The spectral gap from a supersymmetric partner

(a) On the line let W = x³/4 + 3x²/2 + x/2 and H₋ = −d²/dx² + W² − W′. Its gap Δ is the slowest relaxation rate of the diffusion dX = −2W(X)dt + √2·dB. Bound Δ.
(b) As in (a), with W = 2x³ + 3x²/2 + x/2.

Bounds are rounded outwards (lower ones down, upper ones up). Percentages come from the rounded numbers as printed.

(a) With Q = d/dx + W, H₋ = Q†Q annihilates the normalizable exp(−∫W). QQ† has the same spectrum without that zero, so Δ is the lowest level of H = QQ† = −d²/dx² + V, with V = W² + W′. Here V = x⁶/16 + 3x⁵/4 + 5x⁴/2 + 3x³/2 + x² + 3x + 1/2.

The Bakry–Émery bound Δ ≥ inf 2W′ says nothing, as 2W′ = 3x²/2 + 6x + 1 gets down to about −5.0.

For real w(x), integrating ‖ψ′ + wψ‖² by parts gives H = A†A + U, with A = d/dx + w and U = V + w′ − w². As A†A ≥ 0, Δ ≥ inf U, and a number lies under U if the difference can be written with no negative term.

With w = sx³ + kx² + bx + a, U = (1/16 − s²)x⁶ + (3/4 − 2ks)x⁵ + (−2bs − k² + 5/2)x⁴ + (−2as − 2bk + 3/2)x³ + (−2ak − b² + 3s + 1)x² + (−2ab + 2k + 3)x − a² + b + 1/2, and inf U is largest near a = 0.939, b = 0.833, k = −0.763 and s = −0.151. For w = −3x³/20 − 3x²/4 + 4x/5 + 37/40,
  w′ = −9x²/20 − 3x/2 + 4/5 and w² = 9x⁶/400 + 9x⁵/40 + 129x⁴/400 − 591x³/400 − 299x²/400 + 37x/25 + 1369/1600
  U = x⁶/25 + 21x⁵/40 + 871x⁴/400 + 1191x³/400 + 519x²/400 + x/50 + 711/1600
  U − 87/200 = (4/375)(x + 15/16)² + (1/25)x²(x² + 105x/16 + 17/3)² + (29/19200)x²(x + 24/29)² + 707x²/522000 ≥ 0
so Δ ≥ 87/200 = 0.435.

No orthogonality is needed for an upper bound on the partner. Take ψ = (1 + x/3)φ with φ = e^(−5(x + 1)²/6), so that ψ′/φ = −5x²/9 − 20x/9 − 4/3. Averaging over the normalized φ², x is Gaussian with mean −1 and variance 3/10, so ⟨x⟩ = −1, ⟨x²⟩ = 13/10, ⟨x³⟩ = −19/10, ⟨x⁴⟩ = 307/100, ⟨x⁵⟩ = −107/20, ⟨x⁶⟩ = 1991/200, ⟨x⁷⟩ = −3917/200 and ⟨x⁸⟩ = 80981/2000. Then
  norm = ⟨x²/9 + 2x/3 + 1⟩ = 13/90 − 2/3 + 1 = 43/90
  kinetic = ⟨25x⁴/81 + 200x³/81 + 520x²/81 + 160x/27 + 16/9⟩ = 307/324 − 380/81 + 676/81 − 160/27 + 16/9 = 49/108
  potential = ⟨x⁸/144 + x⁷/8 + 121x⁶/144 + 31x⁵/12 + 65x⁴/18 + 5x³/2 + 55x²/18 + 10x/3 + 1/2⟩ = 80981/288000 − 3917/1600 + 240911/28800 − 3317/240 + 3991/360 − 19/4 + 143/36 − 10/3 + 1/2 = −42569/288000
and Δ ≤ (49/108 − 42569/288000)/(43/90) < 0.641.

So 0.435 ≤ Δ ≤ 0.641, a gap of 33% of Δ itself. Numerically (uncertified) Δ ≈ 0.6314. On the same scale the lower bound misses it by 31%, and the upper by 1.5%.

(b) Here V = 4x⁶ + 6x⁵ + 17x⁴/4 + 3x³/2 + 25x²/4 + 3x + 1/2.

As H = H₋ + 2W′ and
  2W′ − 1/4 = 12x² + 6x + 3/4 = 12(x + 1/4)² ≥ 0
the Bakry–Émery bound is Δ ≥ 1/4 = 0.25.

With w = ax, U = 4x⁶ + 6x⁵ + 17x⁴/4 + 3x³/2 + (25/4 − a²)x² + 3x + a + 1/2, and inf U is largest near a = 1.81. For w = 2x,
  w′ = 2 and w² = 4x²
  U = 4x⁶ + 6x⁵ + 17x⁴/4 + 3x³/2 + 9x²/4 + 3x + 5/2
  U − 4/3 = 4x⁴(x + 3/4)² + 2x²(x + 3/8)² + (63/32)(x + 16/21)² + 1/42 ≥ 0
so Δ ≥ 4/3 > 1.333.

With w = bx + a, U = 4x⁶ + 6x⁵ + 17x⁴/4 + 3x³/2 + (25/4 − b²)x² + (3 − 2ab)x − a² + b + 1/2, and inf U is largest near a = 0.633 and b = 2.58. For w = 5x/2 + 5/8,
  w′ = 5/2 and w² = 25x²/4 + 25x/8 + 25/64
  U = 4x⁶ + 6x⁵ + 17x⁴/4 + 3x³/2 − x/8 + 167/64
  U − 31/12 = 4x⁶ + 6x⁵ + 17x⁴/4 + 3x³/2 − x/8 + 5/192 = 4x⁴(x + 3/4)² + 2(x² + 3x/8 − 1/12)² + 5x²/96 + 7/576 ≥ 0
so Δ ≥ 31/12 > 2.583.

Take ψ = φ = e^(−8(x + 1/4)²/5), so that ψ′/φ = −16x/5 − 4/5. Averaging over the normalized φ², x is Gaussian with mean −1/4 and variance 5/32, so ⟨x⟩ = −1/4, ⟨x²⟩ = 7/32, ⟨x³⟩ = −17/128, ⟨x⁴⟩ = 139/1024, ⟨x⁵⟩ = −479/4096 and ⟨x⁶⟩ = 4433/32768. Then
  kinetic = ⟨256x²/25 + 128x/25 + 16/25⟩ = 56/25 − 32/25 + 16/25 = 8/5
  potential = ⟨4x⁶ + 6x⁵ + 17x⁴/4 + 3x³/2 + 25x²/4 + 3x + 1/2⟩ = 4433/8192 − 1437/2048 + 2363/4096 − 51/256 + 175/128 − 3/4 + 1/2 = 10931/8192
and Δ ≤ 8/5 + 10931/8192 < 2.935.

So 2.583 ≤ Δ ≤ 2.935, a gap of 12% of Δ itself. Numerically (uncertified) Δ ≈ 2.9036. On the same scale the lower bounds 0.250, 1.333 and 2.583 miss it by 91%, 54% and 11%, and the upper by 1.1%.